Band bottom of a rectangular array of quantum dots with plane group p2mg

A particle in the infinite continuum has H = −∇²/(4π²) + V. The cell is spanned by perpendicular vectors of lengths 1 and 0.8. With centres in fractional coordinates, V = −12 in squares of side 0.14 (parallel to the axes) centred at (0, 0) and (1/2, 0); V = −12 in squares of side 0.3 (parallel to the axes) centred at (1/4, 1/4) and (3/4, 3/4); and V = 0 elsewhere. Bound its least energy E₀.

Bounds are rounded outwards (lower ones down, upper ones up), and each term in a sum's upper bound is rounded up. Percentage widths come from the printed numbers.

The squares fill f = 2×0.14²/0.8 ≈ 0.04900 and 2×0.3²/0.8 ≈ 0.2250 of the cell. So ⟨V⟩ ≈ −3.288, its variance is σ² ≈ 28.65, and −12 ≤ E₀ ≤ −3.28. Wave vectors are listed in the reciprocal basis, so exp(2πi G·r) is periodic for integers G = (h, j), and |G|² = h² + 1.5625j². The ground state is periodic, and every wave but the constant has kinetic energy t = |G|² ≥ 1. Temple's bound fails, since 1 − 12 doesn't exceed ⟨V⟩. Capping all those t at 1 lowers H to 1 + V minus the projector on the constant. So E is a lower bound if 1 + V − E is positive, with harmonic mean at least 1. At E = −11.3 that mean is 1/(0.049/0.3 + 0.225/0.3 + 0.726/12.3) ≈ 1.028.

The Fourier coefficients are V(G) = Σ V f F S, where F is the product of sin x/x at x = π × side × each Cartesian component of G, and S is the mean of exp(−2πi G·r) over the centres. Let w sum |V(G)|² over a set of equivalent G, so that by Parseval the w total σ². Among the first shells, it vanishes for (1, 0), (1, 2) and (3, 0). Off the constant, H ≥ t − 12, so by the Schur complement any E below −11 with Σ w/(t − 12 − E) ≤ ⟨V⟩ − E is a lower bound. Try E = −11.65, with F and w calculated from unrounded values:

G | count | t | F | S | w | w/(t − 0.35) ≤
(0, 1) | 2 | 1.5625 | 0.950, 0.784 | 1, 0 | 0.625 | 0.516
(1, 1) | 4 | 2.5625 | 0.920, 0.673 | 0, −1 | 13.214 | 5.973
(2, 0) | 2 | 4 | 0.876, 0.505 | 1, −1 | 1.436 | 0.394
(2, 1) | 4 | 5.5625 | 0.832, 0.396 | 1, 0 | 0.958 | 0.184
(0, 2) | 2 | 6.25 | 0.810, 0.300 | 1, −1 | 0.223 | 0.038

The remaining 12.19, or 43% of σ², has t ≥ 10.25 and adds at most 1.232. The total, 8.337, is under ⟨V⟩ − E ≥ 8.361, so E₀ ≥ −11.65, which is worse than −11.3.

Now keep all waves below t = Λ, and write [g] for a function's matrix in them. Schur's bound subtracts ([V²] − [V]²)/(Λ − 12 − E) from [V]. Capping the kinetic energy at Λ replaces [V] by [1/(Λ + V − E)]⁻¹ − Λ + E, since a positive g is at least [1/g]⁻¹. Either way, E is a lower bound if t plus that matrix has no eigenvalue below E.

waves | Λ | Ritz (upper) | Schur | capped | width/(⟨V⟩ − E₀) | time
1 | 1 | −3.28 | −13.75 | −11.30 | 145% | 3 ms
9 | 4 | −6.71 | −13.01 | −9.87 | 57% | 4 ms
23 | 10.25 | −8.63 | −10.18 | −9.16 | 9.6% | 8 ms
71 | 29 | −8.77 | −8.96 | −8.91 | 2.5% | 9 ms
199 | 80.6 | −8.816 | −8.848 | −8.845 | 0.52% | 42 ms
603 | 239 | −8.8245 | −8.8302 | −8.8300 | 0.099% | 0.5 s

So −8.8300 ≤ E₀ ≤ −8.8245. From 71 waves on, the width falls about as Λ^−1.5. The Ritz state has kinetic energy 2.3, and 0.49% and 92% of its weight in the two sets of squares, which fill 4.9% and 23%.

Second-order perturbation theory has Σw/t ≈ 0.400 + 5.157 + 0.359 + 0.172 + 0.036, plus at most 1.190. Its energy, in [−10.61, −9.41], is provably too low.

At other strengths:

V scaled by | ⟨V⟩ | capped, one wave | E₀ from 199 waves
−1 | 3.29 | 0.25 | [0.948, 0.959]
0.25 | −0.82 | −2.35 | [−1.323, −1.319]
1 | −3.29 | −11.30 | [−8.845, −8.816]
4 | −13.15 | −47.28 | [−43.92, −43.77]